An electron in a hexagonal nanocrystal with 14 facets

In nm, the crystal is cut out by z ≥ −6, x ≤ 5, z ≤ 6 and 2x + z ≤ 9, with their images under rotations by 60° about z. Bound the lowest eigenvalue λ of the continuum −∇² with hard walls, and the confinement energy 38.1λ/m meV for an effective mass of m = 0.1 electron masses.

Bounds are rounded outwards (lower ones down, upper ones up). Gaps, percentages and energies in meV come from the printed bounds.

facet | copies | corners | area | distance from (0, 0, −3/2) | copies×area/distance
z = −6 | 1 | (−5, −5√3/3, −6), (0, −10√3/3, −6), (5, −5√3/3, −6), (5, 5√3/3, −6), (0, 10√3/3, −6), (−5, 5√3/3, −6) | 50√3 | 9/2 | 100√3/9
x = 5 | 6 | (5, −5√3/3, −6), (5, 5√3/3, −6), (5, 5√3/3, −1), (5, −5√3/3, −1) | 50√3/3 | 5 | 20√3
z = 6 | 1 | (−3/2, −√3/2, 6), (0, −√3, 6), (3/2, −√3/2, 6), (3/2, √3/2, 6), (0, √3, 6), (−3/2, √3/2, 6) | 9√3/2 | 15/2 | 3√3/5
2x + z = 9 | 6 | (5, −5√3/3, −1), (5, 5√3/3, −1), (3/2, √3/2, 6), (3/2, −√3/2, 6) | 91√15/12 | 21√5/10 | 65√3/3

The volume is 75√3 + 500√3/3 + 45√3/4 + 637√3/4 = 2473√3/6, and a ball of that volume has a lower level (Faber–Krahn), so λ ≥ 0.3210. A trial state that is constant on scaled copies of the surface gives λ ≤ π²Σ(area/distance)/(3×volume) ≈ π²×92.453/(3×713.89), at most 0.4261.

The section at height z has the area S = 50√3 for −6 ≤ z ≤ −1 and 81√3/2 − 9√3 z + √3 z²/2 for −1 ≤ z ≤ 6. By Faber–Krahn in the plane it costs at least V = (2.4048255…)²π/S, so the lowest level of −f″ + Vf is a lower bound. With each slab's least V, integrate −f″ + Vf = 0.332f downwards from f(6) = 0:

down to z | largest S | V ≥ | −f′/f
5.5 | 10.61 | 1.71 | 2.22
5 | 13.86 | 1.31 | 1.32
4.5 | 17.54 | 1.03 | 1.02
4 | 21.65 | 0.839 | 0.846
3.5 | 26.20 | 0.693 | 0.724
3 | 31.18 | 0.582 | 0.625
2.5 | 36.59 | 0.496 | 0.540
2 | 42.44 | 0.428 | 0.463
1.5 | 48.71 | 0.372 | 0.393
1 | 55.43 | 0.327 | 0.326
0.5 | 62.57 | 0.290 | 0.262
0 | 70.148 | 0.259 | 0.199
−0.5 | 78.16 | 0.232 | 0.135
−1 | 86.60 | 0.209 | 0.068
−1.5 | 86.60 | 0.209 | 0.0060
−2 | 86.60 | 0.209 | −0.056
−2.5 | 86.60 | 0.209 | −0.122
−3 | 86.60 | 0.209 | −0.196
−3.5 | 86.60 | 0.209 | −0.286
−4 | 86.60 | 0.209 | −0.407
−4.5 | 86.60 | 0.209 | −0.591
−5 | 86.60 | 0.209 | −0.931
−5.5 | 86.60 | 0.209 | −1.87
−6 | 86.60 | 0.209 | −37

With no node, λ ≥ 0.332. Among states even under x → −x and y → −y, Liu's Crouzeix–Raviart bound (11060 faces) puts the first two levels above 0.328 and 0.587. Given the second, Lehmann–Goerisch turns each Ritz upper bound into a lower one, here with polynomials on 74 tetrahedra:

degree | functions | lower | upper | gap/upper | time
2 | 94 | 0.338 | 0.367 | 7.9% | 20 ms
3 | 320 | 0.35462 | 0.35558 | 0.27% | 30 ms
4 | 764 | 0.35510 | 0.35528 | 0.051% | 60 ms
6 | 2602 | 0.355203 | 0.355231 | 0.0079% | 0.4 s

With 0.355203 ≤ λ ≤ 0.355231, the energy is 135.332 to 135.344 meV, of which Faber–Krahn proves 90% and the slices 93%. The lowest level that is odd under x → −x lies in [0.7186, 0.7197], by the same method, so it is 138.44 to 138.88 meV higher.